Entropy of loops that turn at every step on the square lattice

Each edge of the infinite square lattice is empty (0) or carries a bond (1). A vertex has Boltzmann weight 1 with no bond or two bonds at a right angle; and is otherwise forbidden. Bound κ = lim Z^(1/N), where Z sums these weights on a rectangle of N vertices, with the outgoing edges free. The entropy per vertex is ln κ.

Bounds are rounded outwards (lower ones down, upper ones up). Gaps and percentages come from the printed numbers.

Let λₙ and μₙ be the growth factors of Z per row on an open strip and on a cylinder, with rows of n vertices. Building Z column by column instead uses a matrix S that is symmetric, because the weights are mirror symmetric. Rayleigh's principle for S, with half of a strip as trial vector, gives κ^(n−m) ≥ λₙ/λₘ for even m < n, and tr Sⁿ gives κⁿ ≤ μₙ for even n (Calkin–Wilf).

Each growth factor is the top eigenvalue of a transfer matrix T, in which a row stands for the n edges that lead to the next. Rows equivalent under spatial symmetry form one class. Entry (i, j) sums the weights of all rows of class j that can follow one of class i. Rows that are forbidden, or that nothing can follow, are left out.

With no vertices a row is one free edge, so λ₀ = 2.
Strip of 1, on 0, 1: T = [1 2; 2 0], so λ₁ = (1 + √17)/2 ≈ 2.5616.
Strip of 2, on 00, 01, 11: T = [1 2 2; 1 2 0; 2 0 0] has the characteristic factor x³ − 3x² − 4x + 8, so λ₂ ≈ 3.4893.
Cylinder of 2, joined both ways round, on 00, 01, 11: T = [1 0 2; 0 2 0; 2 0 0] has the characteristic factor x² − x − 4, so μ₂ = (1 + √17)/2 ≈ 2.5616.
Strip of 3, on 000, 001, 010, 011, 101, 111: T = [1 2 0 2 1 2; 1 1 1 2 0 0; 0 2 0 0 2 0; 1 2 0 0 0 0; 1 0 2 0 0 0; 2 0 0 0 0 0] maps (35, 24, 17, 18, 15, 15) to (164, 112, 78, 83, 69, 70), so 78/17 ≤ λ₃ ≤ 164/35. Numerically, λ₃ ≈ 4.6536.
Cylinder of 3, on 000, 001, 011: T = [1 0 3; 0 2 0; 1 0 0] has the characteristic factor x² − x − 3, so μ₃ = (1 + √13)/2 ≈ 2.3028.
Strip of 4, on 0000, 0001, 0010, 0011, 0101, 0110, 0111, 1001, 1011, 1111: T = [1 2 0 2 0 1 2 1 2 2; 1 1 1 1 1 1 2 0 0 0; 0 1 1 1 1 0 0 1 2 0; 1 1 1 2 0 0 0 0 0 0; 0 1 1 0 2 0 0 0 0 0; 1 2 0 0 0 0 0 2 0 0; 1 2 0 0 0 0 0 0 0 0; 1 0 2 0 0 2 0 0 0 0; 1 0 2 0 0 0 0 0 0 0; 2 0 0 0 0 0 0 0 0 0] maps (38, 25, 18, 19, 10, 20, 14, 18, 12, 12) to (240, 158, 114, 119, 63, 124, 88, 114, 74, 76), so 74/12 ≤ λ₄ ≤ 76/12. Numerically, λ₄ ≈ 6.2959.
Cylinder of 4, on 0000, 0001, 0011, 0101, 0111, 1111: T = [1 0 4 0 0 2; 0 2 0 0 2 0; 1 0 2 0 0 0; 0 0 0 2 0 0; 0 2 0 0 0 0; 2 0 0 0 0 0], so μ₄ = 4.
Cylinder of 6, on 000000, 000001, 000011, 000101, 000111, 001001, 001011, 001111, 010101, 010111, 011011, 011111, 111111: T = [1 0 6 0 0 0 0 6 0 0 3 0 2; 0 2 0 0 2 0 4 0 0 0 0 2 0; 1 0 3 0 0 1 0 2 0 0 0 0 0; 0 0 0 3 0 0 0 0 0 2 0 0 0; 0 2 0 0 2 0 0 0 0 0 0 0 0; 0 0 2 0 0 2 0 0 0 0 2 0 0; 0 2 0 0 0 0 2 0 0 0 0 0 0; 1 0 2 0 0 0 0 0 0 0 0 0 0; 0 0 0 0 0 0 0 0 2 0 0 0 0; 0 0 0 2 0 0 0 0 0 0 0 0 0; 1 0 0 0 0 2 0 0 0 0 0 0 0; 0 2 0 0 0 0 0 0 0 0 0 0 0; 2 0 0 0 0 0 0 0 0 0 0 0 0] has the characteristic factor x⁶ − 6x⁵ − 18x⁴ + 77x³ + 60x² − 144x − 64, so μ₆ ≈ 6.8728.

Each eigenvalue lies between a Rayleigh quotient and the largest ratio (Tv)ᵢ/vᵢ of a positive vector (Collatz–Wielandt), and what follows uses those enclosures unrounded, or the exact values. The table skips some odd n, takes the best m, and gives the least gap so far in ln κ over the entropy, Δ ≈ 0.306 per vertex.
n | m | κ ≥ | κ ≤ | gap/Δ | time
1 | 0 | 1.2807 | – | – | <0.01 s
2 | 0 | 1.3208 | 1.6005 | 63% | <0.01 s
3 | 2 | 1.3336 | – | 60% | <0.01 s
4 | 2 | 1.3432 | 1.4143 | 17% | <0.01 s
5 | 4 | 1.3471 | – | 16% | <0.01 s
6 | 4 | 1.3498 | 1.3789 | 7.0% | <0.01 s
8 | 6 | 1.3525 | 1.3682 | 3.8% | <0.01 s
10 | 8 | 1.3539 | 1.3638 | 2.4% | 0.02 s
12 | 10 | 1.3547 | 1.3616 | 1.7% | 0.05 s
14 | 12 | 1.3553 | 1.3604 | 1.2% | 0.3 s
16 | 14 | 1.3557 | 1.3596 | 0.94% | 0.9 s

Parity matters here: λ₂/λ₁ = 1.3622 exceeds κ and μ₃^(1/3) = 1.321 is below κ.

Altogether 0.3043 ≤ ln κ ≤ 0.3072. Averaging each vertex weight independently, like Pauling, gives κ ≈ 4 × 5/16 = 1.2500, whose logarithm lies 27% of Δ below the lower bound.